Anticommutation bounds for the Kitaev–Γ model on a 2×4 grid

With Pauli matrices X, Y, Z on 8 sites, H is the sum of
−4XᵢXⱼ − YᵢZⱼ − ZᵢYⱼ on i–j = 1–2, 3–4, 5–6, 7–8
−4YᵢYⱼ − XᵢZⱼ − ZᵢXⱼ on i–j = 2–3, 6–7
−4ZᵢZⱼ − XᵢYⱼ − YᵢXⱼ on i–j = 1–5, 2–6, 3–7, 4–8
Bound its lowest eigenvalue E₀.

Bounds, including those on the stars' eigenvalues, are rounded outwards (lower ones down, upper ones up). Percentages come from the printed bounds.

The 30 terms alone give E₀ ≥ −10×4 − 20×1 = −60. If strings P anticommute in pairs, (Σ cP)² = Σ c². Split H into such groups, and add up their minima:
  −4X₁X₂ − 4Y₂Y₃ − 4Z₂Z₆ ≥ −√48
  −Y₁Z₂ − X₁Y₅ ≥ −√2
  −Z₁Y₂ − Z₂X₃ − X₂Y₆ ≥ −√3
  −4X₃X₄ − 4Z₄Z₈ ≥ −√32
  −Y₃Z₄ − X₂Z₃ − X₃Y₇ ≥ −√3
  −Z₃Y₄ − X₄Y₈ ≥ −√2
  −4X₅X₆ − 4Z₁Z₅ ≥ −√32
  −Y₅Z₆ − Y₁X₅ ≥ −√2
  −Z₅Y₆ − Z₆X₇ − Y₂X₆ ≥ −√3
  −4X₇X₈ − 4Y₆Y₇ − 4Z₃Z₇ ≥ −√48
  −Y₇Z₈ − X₆Z₇ − Y₃X₇ ≥ −√3
  −Z₇Y₈ − Y₄X₈ ≥ −√2
So E₀ ≥ −2×√48 − 4×√2 − 4×√3 − 2×√32 ≥ −37.756.

Or split H into stars, each with half of each of one site's bonds. Their lowest eigenvalues are at least −4.071 for {1,4,5,8} and −5.063 for {2,3,6,7}, so E₀ ≥ −36.536.

From above, take a stabilizer state with X₁X₂ = Y₁Z₂ = X₅X₆ = Y₅Z₆ = Z₃Z₇ = X₃Y₇ = Z₄Z₈ = X₄Y₈ = +1. Then Z₁Y₂ = X₁X₂·Y₁Z₂ = +1, Z₅Y₆ = X₅X₆·Y₅Z₆ = +1, Y₃X₇ = Z₃Z₇·X₃Y₇ = +1 and Y₄X₈ = Z₄Z₈·X₄Y₈ = +1. The other 18 terms average 0, as each anticommutes with one of these (X₃X₄ with Z₃Z₇, Y₃Z₄ with Z₃Z₇, Z₃Y₄ with X₃Y₇, X₇X₈ with Z₃Z₇, Y₇Z₈ with Z₃Z₇, Z₇Y₈ with X₃Y₇, Y₂Y₃ with X₁X₂, X₂Z₃ with Y₁Z₂, …). So E₀ ≤ −4×4 − 8×1 = −24.

Diagonalization certifies −31.73608 ≤ E₀ ≤ −31.73607. Relative to that upper bound, the groups are 19% off, the stars 15% and the stabilizer state 24%. A moment bound minimizes ⟨H⟩ requiring only ⟨O†O⟩ ≥ 0, for O in the span of 1 and:
  the 24 single Paulis (72 moments after symmetry): E₀ ≥ −54.425, 71% off
  the 30 terms, knowing only which anticommute (Lovász): E₀ ≥ −37.621, 19% off
  the terms, with their true products (97 moments): E₀ ≥ −36.029, 14% off
  + all strings on a site or bond (630 moments, 0.5 s): E₀ ≥ −32.800, 3.4% off
  + products of touching terms (1539 moments, 5 s): E₀ ≥ −31.836, 0.31% off
  + products of any two terms (3583 moments, 72 s): E₀ ≥ −31.7361, <0.001% off

Uncertified means of each type of term:
term | Lovász | last relaxation | a ground state
XX | 0.638 | 0.601 | 0.601
YZ | 0.638 | 0.606 | 0.606
ZY | 0.638 | 0.606 | 0.606
YY | 0.545 | 0.494 | 0.494
XZ | 0.545 | 0.356 | 0.356
ZX | 0.545 | 0.356 | 0.356
ZZ | 0.657 | 0.543 | 0.543
XY | 0.657 | 0.399 | 0.399
YX | 0.657 | 0.399 | 0.399